Density-matrix bounds for alane (AlH₃) as the orbital space grows

The model geometry is planar D3h, with these bond lengths in Å: each Al–H 1.59. H(M) is the Coulomb Hamiltonian of 6 electrons in the 3 highest filled orbitals of restricted Hartree–Fock/cc-pVDZ and the first M − 3 of their MP2 natural virtual orbitals, with 5 inner orbitals (3 a₁, 1 b₁, 1 b₂) kept full. This finite model is defined by its integrals in double precision, and its lower bounds say nothing about the continuum.

Orbitals (C2v labels; main atomic weights; outer means beyond the valence shells):
1 (a₁): σ(Al–H); H 1s 51%, Al 3s 48%
2 (a₁): σ(Al–H1); H1 1s 42%, Al 3p 37%
3 (b₂): σ(Al–H2, Al–H3); H2/H3 1s 62%, Al 3p 37%
4 (a₁): σ*(Al–H); Al 3s 50%, H 1s 48%
5 (a₁): σ*(Al–H1); Al 3p 59%, H1 1s 23%
6 (b₂): σ*(Al–H2, Al–H3); Al 3p 59%, H2/H3 1s 34%
7 (b₁): Al 3pπ
8 (a₁), 9 (b₂): outer
10 (a₂), 11 (b₁): outer Al d
12 (a₁), 13 (a₁), 14 (b₂): outer
15 (b₂): outer H p

E(M) is its lowest singlet eigenvalue, in millihartree (mEh) from the Hartree–Fock determinant Φ, at −243.6317 hartree. How tight are the lower bounds at M = 4, 6, 7, 9, 11, 14 and 15, and does a bound for one space hold in the next?

Energy bounds are rounded outwards (lower ones down, upper ones up), and the tabulated MP2, CCSD and CCSD(T) energies towards E. The gaps and percentages that follow come from the printed numbers, and are rounded up where marked ≤.

⟨H⟩ is linear in the one- and two-electron density matrices (the moments), so its minimum under conditions that every state obeys is a lower bound, here certified in interval arithmetic. The minimizing moments are called the optimum. With annihilators a, occupations n = a†a and their total N, ⟨B†B⟩ ≥ 0 for any linear combination B of monomials aa (D), a†a† (Q) or a†a (G). For aaa (T1) or a†aa (T2), the three-electron terms cancel in ⟨B†B + BB†⟩ ≥ 0. The moments are spin-invariant, and obey the sum rules ⟨X(N − 6)⟩ = ⟨XS_z⟩ = 0 for X = 1 or a†a.

The MP2 occupations of orbitals 4 to 15 are 0.013, 0.0089, 0.0089, 0.0060, 0.0047, 0.0047, 0.0041, 0.0041, 0.0037, 0.0031, 0.0031, 0.0019. Full CI gives the trial states Ψ, which are numerically exact.
M | determinants | totally symmetric singlet functions | distinct moments | E ≤
4 | C(4,3)² = 16 | 7 | 53 | −7.2965
6 | C(6,3)² = 400 | 95 | 204 | −34.5427
7 | C(7,3)² = 1,225 | 152 | 245 | −36.8470
9 | C(9,3)² = 7,056 | 782 | 648 | −46.4462
11 | C(11,3)² = 27,225 | 2,361 | 1,075 | −61.996
14 | C(14,3)² = 132,496 | 10,792 | 2,863 | −86.10
15 | C(15,3)² = 207,025 | 16,683 | 3,795 | −92.57

Lower bounds, each with its gap over the correlation energy −E(M) and its seconds (– was not run):
M | DQ | DQG | DQG+T1 | DQG+T1+T2
4 | −7.2966 (≤ 0.0014%, 0.01) | −7.2966 (≤ 0.0014%, 0.01) | −7.2966 (≤ 0.0014%, 0.02) | −7.2966 (≤ 0.0014%, 0.04)
6 | −69.2 (100%, 0.02) | −42.86 (24%, 0.04) | −35.171 (1.8%, 0.09) | −34.5952 (0.15%, 0.4)
7 | −78.1 (112%, 0.03) | −46.86 (27%, 0.06) | −38.559 (4.6%, 0.1) | −36.9424 (0.26%, 0.6)
9 | −125.2 (170%, 0.2) | −58.86 (27%, 0.3) | −52.38 (13%, 0.7) | −46.6379 (0.41%, 5.1)
11 | −179.9 (190%, 0.4) | −75.46 (22%, 0.7) | −70.69 (14%, 1.9) | −62.221 (0.36%, 20)
14 | −235.7 (174%, 6.3) | −95.85 (11%, 8.3) | −93.68 (8.8%, 19) | –
15 | −245.8 (166%, 13) | −100.10 (8.1%, 16) | −98.31 (6.2%, 37) | –
At M = 4 there are only two holes, for which Q is exact.

At M = 6 (moments are uncertified), the DQG optimum violates T1, for example on orbitals 2 [σ(Al–H1)], 3 [σ(Al–H2, Al–H3)], 4 [σ*(Al–H)] and 5 [σ*(Al–H1)]. Take B₁ = a₃↓a₃↑a₂↑, B₂ = a₄↓a₄↑a₂↑ and B₃ = a₅↓a₅↑a₂↑ (braces are anticommutators).
rounded mean of | Ψ | DQG
{B₁†, B₁} = n₂↑n₃↑n₃↓ + (1−n₂↑)(1−n₃↑)(1−n₃↓) = 1 − n₂↑ − n₃↑ − n₃↓ + n₂↑n₃↑ + n₂↑n₃↓ + n₃↑n₃↓ | 0.9759 | 0.9843
{B₂†, B₂} = n₂↑n₄↑n₄↓ + (1−n₂↑)(1−n₄↑)(1−n₄↓) | 0.0076 | 0.0047
{B₃†, B₃} = n₂↑n₅↑n₅↓ + (1−n₂↑)(1−n₅↑)(1−n₅↓) | 0.0060 | 0.0041
{B₁†, B₂} = [n₂↑ + (1−n₂↑)]a†₃↑a†₃↓a₄↓a₄↑ = a†₃↑a†₃↓a₄↓a₄↑ | −0.0550 | −0.0686
{B₁†, B₃} = [n₂↑ + (1−n₂↑)]a†₃↑a†₃↓a₅↓a₅↑ = a†₃↑a†₃↓a₅↓a₅↑ | −0.0206 | −0.0047
{B₂†, B₃} = [n₂↑ + (1−n₂↑)]a†₄↑a†₄↓a₅↓a₅↑ = a†₄↑a†₄↓a₅↓a₅↑ | 0.0047 | 0.0047
For B = B₁ + 10B₂ − 6B₃, the last column gives ⟨B†B + BB†⟩ = 0.9843 + 100×0.0047 + 36×0.0041 − 20×0.0686 + 12×0.0047 − 120×0.0047 = −0.2777, against 0.5351 in Ψ. Alone, this 3×3 block gives E ≥ −42.73, closing 1.6% of the gap.

At M = 6, the DQG optimum violates T2, for example on orbitals 1 [σ(Al–H)], 2 [σ(Al–H1)], 3 [σ(Al–H2, Al–H3)], 4 [σ*(Al–H)], 5 [σ*(Al–H1)] and 6 [σ*(Al–H2, Al–H3)]. Take B₁ = a†₃↓a₅↑a₄↑, B₂ = a†₆↓a₅↑a₁↑ and B₃ = a†₆↓a₅↑a₂↑.
rounded mean of | Ψ | DQG
{B₁†, B₁} = (1−n₃↓)n₄↑n₅↑ + n₃↓(1−n₄↑)(1−n₅↑) = n₃↓ − n₃↓n₄↑ − n₃↓n₅↑ + n₄↑n₅↑ | 0.9742 | 0.9818
{B₂†, B₂} = n₁↑n₅↑(1−n₆↓) + (1−n₁↑)(1−n₅↑)n₆↓ | 0.0070 | 0.0051
{B₃†, B₃} = n₂↑n₅↑(1−n₆↓) + (1−n₂↑)(1−n₅↑)n₆↓ | 0.0039 | 0.0010
{B₁†, B₂} = −[n₅↑ + (1−n₅↑)]a†₄↑a†₆↓a₃↓a₁↑ = −a†₄↑a†₆↓a₃↓a₁↑ | 0.0313 | 0.0438
{B₁†, B₃} = −[n₅↑ + (1−n₅↑)]a†₄↑a†₆↓a₃↓a₂↑ = −a†₄↑a†₆↓a₃↓a₂↑ | −0.0263 | −0.0319
{B₂†, B₃} = [n₅↑(1−n₆↓) − (1−n₅↑)n₆↓]a†₁↑a₂↑ = (n₅↑ − n₆↓)a†₁↑a₂↑ | −0.0020 | 0.0019
For B = B₁ − 7B₂ + 11B₃, the last column gives ⟨B†B + BB†⟩ = 0.9818 + 49×0.0051 + 121×0.0010 − 14×0.0438 − 22×0.0319 − 154×0.0019 = −0.2549, against 1.0803 in Ψ. Alone, this 3×3 block gives E ≥ −42.78, closing 1.0% of the gap.

At M = 7, the DQG optimum violates T1, for example on orbitals 2 [σ(Al–H1)], 3 [σ(Al–H2, Al–H3)] and 4 [σ*(Al–H)]. For B = a₄↓a₃↑a₂↑, {B†, B} = n₂↑n₃↑n₄↓ + (1−n₂↑)(1−n₃↑)(1−n₄↓) = 1 − n₂↑ − n₃↑ − n₄↓ + n₂↑n₃↑ + n₂↑n₄↓ + n₃↑n₄↓ has the mean 0.0032 in Ψ, but −0.0011 in that optimum. Alone, this inequality gains next to nothing.

At M = 7, the DQG optimum violates T2, for example on orbitals 1 [σ(Al–H)], 2 [σ(Al–H1)], 4 [σ*(Al–H)] and 5 [σ*(Al–H1)]. Take B₁ = a†₅↓a₂↑a₁↑ and B₂ = a†₁↓a₄↑a₁↑.
rounded mean of | Ψ | DQG
{B₁†, B₁} = n₁↑n₂↑(1−n₅↓) + (1−n₁↑)(1−n₂↑)n₅↓ = n₅↓ + n₁↑n₂↑ − n₁↑n₅↓ − n₂↑n₅↓ | 0.9794 | 0.9868
{B₂†, B₂} = n₁↑(1−n₁↓)n₄↑ + (1−n₁↑)n₁↓(1−n₄↑) | 0.0035 | −0.0003
{B₁†, B₂} = [n₁↑ + (1−n₁↑)]a†₁↓a†₂↑a₅↓a₄↑ = a†₁↓a†₂↑a₅↓a₄↑ | −0.0292 | −0.0340
The last column's −0.0003 for B₂ is already impossible, and the cross term makes it worse. For B = B₁ + 17B₂, ⟨B†B + BB†⟩ = 0.9868 − 289×0.0003 − 34×0.0340 = −0.2559, against 0.9981 in Ψ. Alone, this 2×2 block gives E ≥ −46.80, closing 0.6% of the gap.

The best bounds enclose the fall in E at each step. The last two columns name the first trial state that lies below the smaller space's lower bound.
step | at least | at most | undercuts DQG | undercuts DQ
4 → 6 | −7.2966 − (−34.5427) = 27.2461 | −7.2965 − (−34.5952) = 27.2987 | M = 6 | M = 6
6 → 7 | −34.5952 − (−36.8470) = 2.2518 | −34.5427 − (−36.9424) = 2.3997 | M = 9 | M = 14
7 → 9 | −36.9424 − (−46.4462) = 9.5038 | −36.8470 − (−46.6379) = 9.7909 | M = 11 | M = 14
9 → 11 | −46.6379 − (−61.996) = 15.3581 | −46.4462 − (−62.221) = 15.7748 | M = 11 | none here
11 → 14 | −62.221 − (−86.10) = 23.879 | −61.996 − (−93.68) = 31.684 | M = 14 | none here
14 → 15 | −93.68 − (−92.57) = −1.11, but 0 since the spaces are nested | −86.10 − (−98.31) = 12.21 | none here | none here
So a bound does not carry over: the best one for M = 4, 6, 7, 9 or 11 is provably false in the next space.

Floating-point approximations, and the side of E(M) on which the bounds put them:
M | MP2 | CCSD | CCSD(T)
4 | −5.86 above | −7.2965 undecided | −7.2965 undecided
6 | −23.3 above | −34.22 above | −34.434 above
7 | −25.3 above | −36.45 above | −36.706 above
9 | −33.1 above | −45.96 above | −46.283 above
11 | −44.5 above | −61.48 above | −61.837 above
14 | −61.9 above | −85.54 above | −85.95 above
15 | −66.8 above | −92.03 above | −92.43 above
With all 25 virtual orbitals, MP2 gives −76.8.